Exactly solvable pieces for the spin-1 Heisenberg model on a bond-depleted square lattice, J = (1, −1, 1)

Spins 1 sit on an infinite square lattice with 1/9 of its bonds removed. Its 2D cell has nine sites (A1 to A4, B, C1 to C4), and A3(1,0) is A3 shifted by (1,0) cells. Each cell's 16 bonds form three symmetry classes:
class 1, J₁ = 1: A1–A2, A1–A3(1,0), A2–A4(1,0), A3–A4 (making squares)
class 2, J₂ = −1: A1–C1, A1–C2, A2–C2(0,1), A2–C3, A3–C1, A3–C4, A4–C3, A4–C4(0,1) (making octagons)
class 3, J₃ = 1: B–C1, B–C2, B–C3(0,−1), B–C4 (making four-arm stars)
H = Σ J Sᵢ·Sⱼ counts each bond once, with ħ = 1. Bound the ground-state energy per site, e.

Decimal bounds are rounded outwards (lower ones down, upper ones up). Gaps and percentages come from the printed numbers.

Let cₖ be the mean of ⟨S·S⟩ over class k. The classes have 4/9, 8/9 and 4/9 bonds per site, so e = (4/9)c₁ − (8/9)c₂ + (4/9)c₃. An operator inequality on a small piece, averaged over its symmetry copies, constrains c₁, c₂ and c₃ in any state. Minimizing e under such constraints gives a lower bound. A piece's sites are numbered as listed, and a sum of spins shares its letter with its quantum number.

Single bonds allow −2 ≤ c₁, c₂, c₃ ≤ 1, so e ≥ −8/3, with the optimum c = (−2, 1, −2).

Stars.
(a) On the two-arm star {A1, A2, A3(1,0)}, K = S₂+S₃ and T = S₁+K give S₁·K = (1/2)T(T+1) − (1/2)K(K+1) − 1, with minimum −3 at (K, T) = (2, 1) (next −2 at (1, 0), then −1 at (1, 1) and (2, 2)). Its two bonds of class 1 give 2c₁ ≥ −3, which the last optimum's −4 violates.
(b) On the four-arm star {B, C1, C2, C4, C3(0,−1)}, K = S₂+S₃+S₄+S₅ and T = S₁+K give S₁·K = (1/2)T(T+1) − (1/2)K(K+1) − 1, with minimum −5 at (K, T) = (4, 3) (next −4 at (3, 2), then −3 at (2, 1)). Its four bonds of class 3 give 4c₃ ≥ −5, which the last optimum's −8 violates.
By c₂ ≤ 1, (a) and (b), e = (8/9)(−c₂) + (2/9)(2c₁) + (1/9)(4c₃) ≥ −8/9 − 2/3 − 5/9 = −19/9, now at c = (−3/2, 1, −5/4).

Complete multipartite pieces.
(c) On the square {A1, A4(1,0), A2, A3(1,0)} (opposite corners first), K = S₁+S₂, L = S₃+S₄ and T = K+L give K·L = (1/2)T(T+1) − (1/2)L(L+1) − (1/2)K(K+1), with minimum −6 at (K, L, T) = (2, 2, 0) (next −5 at (2, 2, 1)). Its four bonds of class 1 give 4c₁ ≥ −6, which the last optimum's −6 just meets.
They gain nothing, as c = (−3/2, 1, −5/4) still satisfies both inequalities kept for these pieces. The other is 2c₂ + 2c₃ ≥ −6, from equal weights on the square {A1, B, C1, C2} (opposite corners first).

Trial states give upper bounds.
Put A2, A4, B and C3 down and A1, A3, C1, C2 and C4 up, reversing with each step along the first or second axis. Then 4 of 4, 0 of 8 and 4 of 4 bonds are antiparallel, so c = (−1, 1, −1) and e ≤ −16/9 < −1.7777.
On each antiparallel bond, with i up and j down, now apply exp(−2iθ SˣᵢSʸⱼ), and write s = sin θ, u = cos θ. These gates commute, and a partner of spin S shortens a site's mean spin by u^(2S). Summing 2S over a site's partners gives m = 4 (A1, A2, A3, A4), 8 (B) and 2 (C1, C2, C3, C4). With g = uᵐ⁻¹, a gated bond's ⟨S·S⟩ is multiplied by gᵢgⱼ + s(gᵢ + gⱼ), and any other's by u^(2S) for each partner that its ends don't share:
  c₁ = −u⁶ − 2su³
  c₂ = u⁶
  c₃ = −u⁸ − su − su⁷
At s = 0.14, c ≈ (−1.2142, 0.9423, −1.1931) and e ≤ −1.9075.

Each row keeps the pieces above it, except in the last column. Gaps run from the exact fractions above to the −1.9075 of the gated state, relative to its magnitude.
pieces added | inequalities kept for these pieces (the strongest for each left side) | e ≥ | gap | e ≥ from these and single bonds
single bonds | 6 | −2.6667 | 40% | −2.6667
stars | 8 | −2.1112 | 11% | −2.1112
complete multipartite pieces | 2 | −2.1112 | 11% | −2.4445
The last column also rests on:
  for complete multipartite pieces, e = (8/9)(−c₂) + (4/9)c₃ + (1/9)(4c₁) ≥ −8/9 − 8/9 − 2/3 = −22/9
Of the inequalities kept in all rows together, six aren't printed above, as no bound in the table needs them.

So −2.1112 ≤ e ≤ −1.9075. The gated state leaves slack 0.0577 in c₂ ≤ 1, 0.5716 in (a) and 0.2276 in (b). Multiplied by 8/9, 2/9 and 1/9, that is 25.2%, 62.4% and 12.4% of the gap of 0.2037. With e ≤ −1.9075, single bonds and the lettered inequalities force −1.500 ≤ c₁ ≤ −1.041; c₂ ≥ 0.770; −1.250 ≤ c₃ ≤ −0.791. Separable pairs have c₁ ≥ −1, so there are entangled bonds in class 1.